Jaynes–Cummings–Hubbard model on the honeycomb bilayer at filling 1

Each site of the infinite honeycomb bilayer (one layer directly above the other) holds any number of photons a, and one two-level atom with lowering operator σ, so that n = a†a + σ†σ counts excitations. A site has 3 in-plane bonds and 1 interlayer bond.
H = −Σ_in-plane K_ij − ¼ Σ_interlayer K_ij + Σ u_i, with K_ij = a_i†a_j + h.c. and u = 8σ†σ − 16(a†σ + σ†a).
Bound e, the lowest energy per site at mean density ⟨n⟩ = 1.

Bounds and percentage ranges are rounded outwards (lower ends down, upper ends up), and the tail's coefficients down. Gaps and other percentages come from the printed numbers.

Anderson's bound writes H as a sum of overlapping cluster Hamiltonians h, each at least its lowest level. A chemical potential handles the density: replacing u by v = u + 10.4n shifts e by 10.4. Each h conserves N = Σ n, so small N can be diagonalized (levels at or near the minimum are rounded down, to certified floors). For the tail of large N, h is bounded by a sum of one-site floors, since ±K_ij ≤ n_i + n_j, and a tangent to the lower polariton, 4 − √(16 + 256n), gives u ≥ −1681/196 − (256/49)n.
An in-plane bond has h = −K₁₂ + (4/13)(v₁ + v₂). On |σ, σ⟩, |a, σ⟩, |a, a⟩, |aσ, 0⟩, |a², 0⟩ (symmetrized) it is [736/65, −(64/13)√2, 0, 0, 0; −(64/13)√2, 576/65, −(64/13)√2, −1, 0; 0, −(64/13)√2, 6.4, 0, −2; 0, −1, 0, 576/65, −(64/13)√2; 0, 0, −2, −(64/13)√2, 6.4]. For N = 0…5 the lowest levels are 0, −1.288, −2.0569, −2.049, −1.702, −1.137. For whole n the floor is 0.59246n − 2.639 ≥ 0.58n − 2.639 on each end, so h ≥ 0.58N − 5.278, which is at least −1.798 from N = 6 on.
An interlayer bond has 1/4 times the h of an in-plane bond.
So e ≥ −10.4 + 3/2 × (−2.0569) + 1/2 × (−0.5143) ≥ −13.743.

For the star of bonds around a site, let h be 0.57u + 6.42n at the centre, plus the mean of 0.37u + 4.61n − 1.5K over its 3 in-plane neighbours, plus 0.06u + 0.71n − 0.125K for its interlayer neighbour. For N = 0…8 the lowest levels are 0, −1.029, −1.375, −1.577, −1.671, −1.6825, −1.543, −1.314, −1.027, and none is below −0.694 from there to N = 25. For whole n the floor is 1.817n − 4.8887 ≥ 0.27n − 4.8887 on the centre, 0.39231n − 1.0578 ≥ 0.27n − 1.0578 on each of 3 tips and 0.27153n − 0.5146 ≥ 0.27n − 0.5146 on one tip, so h ≥ 0.27N − 8.5767, which is at least −1.5567 from N = 26 on. The stars add up to H with u replaced by u + 11.74n, so e ≥ −11.74 − 1.6825 ≥ −13.423.

Trial states bound e from above. The best Gutzwiller product of one-site states that was found has probabilities P(0), P(1), … ≈ 0.189, 0.639, 0.156, 0.015, 0.001, <0.001, … with |⟨a⟩| = 0.76 and |⟨σ⟩| = 0.39. From its unrounded amplitudes, on-site energy −11.3091 and hopping −1.8925 give e ≤ −13.201. Products of clusters of 2 sites, holding 1/3 of the in-plane bonds, give −13.220. Those of 3 sites, holding 4/9 of the in-plane bonds, give −13.227.

In the table, a cluster's bonds first have equal weights within a class, each with its share of its ends. Then each u, n and bond gets its own weight. The chemical potential is optimized for every entry. Sectors up to the listed N (lower for a row's smaller clusters) are certified one by one, on symmetric states, which hold the lowest level by Perron–Frobenius. An asterisk means that the tail's floor is reached, so a higher N could do better. Gaps from the reweighted bounds to −13.227 are relative to T = 1.88, the size of the hopping energy in the cluster product.
clusters | sites | N ≤ | states in the largest sector | e ≥ (equal) | e ≥ (reweighted) | gap | seconds
bonds | 2, 2 | 18 | 37 | −13.743 | −13.743 | 27% | 0.2
pairs of adjacent bonds of one class + interlayer bonds | 3, 2 | 10 | 211 | −13.576 | −13.563 | 18% | 0.5
4-rings | 4 | 12 | 1186 | −13.625 | −13.625 | 21% | 0.3
stars | 5 | 23 | 71176 | −17.059* | −13.422* | 10% | 39

For the stars, leaving the weights of n or of u unoptimized gives −13.648 or −13.478. With all weights free, also making equivalent sites agree on every P(n) up to n = 4 gives −13.405. Thus −13.405 ≤ e ≤ −13.227, and the Gutzwiller bound is too high by 1.3% to 11% of T.

With the hopping scaled by s, using reweighted pairs of adjacent bonds of one class + interlayer bonds:
s | e ≥ | Gutzwiller e ≤
1/4 | −12.558 | −12.492
1/2 | −12.770 | −12.506
3/4 | −13.118 | −12.773
5/4 | −14.067 | −13.704
3/2 | −14.608 (limited by the tail) | −14.248
2 | −15.762 | −15.413
As e is concave in s, the true hopping energy at s = 1 is at least (−15.762 + 13.227)/1 = −2.535 and at most (−13.227 + 12.77)/0.5 = −0.914.